Sharing the kinetic energy among the terms of the potential −2/√r + r⁴

In the continuum in three dimensions, H = −∇² + V(r) (ħ = 1, mass ½), with V(r) = −2/√r + r⁴. Bound the lowest level E for ℓ = 0, ℓ = 4 and ℓ = 6 by splitting H into two one-term problems. Errors, in brackets, are relative to the kinetic energy.

Bounds are rounded outwards (lower ones down, upper ones up), and the scaled levels ε are rounded down. Errors come from the printed numbers.

Give each term a share x of T = −∇². The lowest level of a sum is at least the sum of the lowest levels, which by scaling are 2^(4/3) ε/x^(1/3) for −2/√r and x^(2/3) ε for r⁴. Each ε is the level for coefficients of unit size. It depends on λ, where the centrifugal term is (λ² − ¼)/r². Validated node counts bound ε from below. The best shares make ⟨T⟩ equal in the pieces' own ground states. Next, λ²/r² can have its own shares y, so that a piece's kinetic part is proportional to x(−d²/dr² − 1/(4r²)) + yλ²/r², and its own λ is λ√(y/x). The best y make the pieces agree on ⟨1/r²⟩ too. Moments are uncertified, as is a piece's slack, which is its energy in the true state minus its lowest level. Errors are measured from the middle of the true level's interval.

For ℓ = 0, λ = 0.5, and the true level has 1.46820 < E < 1.46821, ⟨T⟩ ≈ 2.76 and ⟨1/r²⟩ ≈ 3.62. With ε = −0.438042 and 3.79967, equal shares give −1.391 + 2.394, or E ≥ 1.00 (17%), and ⟨T⟩ ≈ 0.927 and 3.19. Shares 0.221 and 0.779 give −1.8257 + 3.2169, or E ≥ 1.391 (2.8%), with ⟨T⟩ ≈ 2.75 and 2.75, and ⟨1/r²⟩ ≈ 4.88 and 3.32. With both kinds of share:
term | x | y | own λ | ε | level | ⟨1/r²⟩ | share of slack
−2/√r | 0.14 | 0.368 | 0.81064 | −0.372382 | −1.8071 | 3.70 | 85%
r⁴ | 0.86 | 0.632 | 0.42863 | 3.58288 | 3.2401 | 3.70 | 15%
This sums to E ≥ 1.433 (1.3%), so y removes 54% of the error. The radial function exp(−½(r/b)²) has ⟨H⟩ ≈ 1.5/b² − 2.045531/√b + 3.75b⁴. At b = 0.735 that is 2.77662 − 2.38596 + 1.09441, so E ≤ 1.486 (0.64%). The radial function exp(−½(r/b)^2.2) has ⟨H⟩ ≈ 1.75163/b² − 2.107481/√b + 2.67513b⁴. At b = 0.797 that is 2.75756 − 2.36067 + 1.07939, so E ≤ 1.4763 (0.29%).

For ℓ = 4, λ = 4.5, and the true level has 17.64473 < E < 17.64474, ⟨T⟩ ≈ 13.0 and ⟨1/r²⟩ ≈ 0.508. With ε = −0.159171 and 19.3012, equal shares give −0.51 + 12.16, or E ≥ 11.6 (46%), and ⟨T⟩ ≈ 0.337 and 16.2. Shares 0.0323 and 0.9677 give −1.2594 + 18.8833, or E ≥ 17.623 (0.17%), with ⟨T⟩ ≈ 13.0 and 13.0, and ⟨1/r²⟩ ≈ 0.565 and 0.507. With both kinds of share:
term | x | y | own λ | ε | level | ⟨1/r²⟩
−2/√r | 0.01 | 0.0377 | 8.7374 | −0.10645 | −1.24505 | 0.508
r⁴ | 0.99 | 0.9623 | 4.4366 | 19.0155 | 18.88852 | 0.509
This sums to E ≥ 17.6434 (0.010%), so y removes 94% of the error. The radial function r⁴ exp(−½(r/b)^2.4) has ⟨H⟩ ≈ 8.680035/b² − 1.49916/√b + 14.1437b⁴. At b = 0.817 that is 13.00401 − 1.65858 + 6.30161, so E ≤ 17.6471 (0.018%).

For ℓ = 6, λ = 6.5, and the true level has 27.258678 < E < 27.258679, ⟨T⟩ ≈ 19.3 and ⟨1/r²⟩ ≈ 0.387. With ε = −0.127737 and 28.8151, equal shares give −0.41 + 18.15, or E ≥ 17.7 (50%), and ⟨T⟩ ≈ 0.270 and 24.2. Shares 0.0203 and 0.9797 give −1.1799 + 28.4238, or E ≥ 27.243 (0.081%), with ⟨T⟩ ≈ 19.4 and 19.3, and ⟨1/r²⟩ ≈ 0.419 and 0.386. With both kinds of share:
term | x | y | own λ | ε | level | ⟨1/r²⟩
−2/√r | 0.006 | 0.0228 | 12.671 | −0.0842349 | −1.1681044 | 0.386
r⁴ | 0.994 | 0.9772 | 6.4448 | 28.5404 | 28.4261239 | 0.387
This sums to E ≥ 27.25801 (0.0035%), so y removes 96% of the error. The radial function r⁶ exp(−½(r/b)^2.4) has ⟨H⟩ ≈ 12.399681/b² − 1.394143/√b + 23.05889b⁴. At b = 0.801 that is 19.32616 − 1.55773 + 9.49223, so E ≤ 27.2607 (0.010%).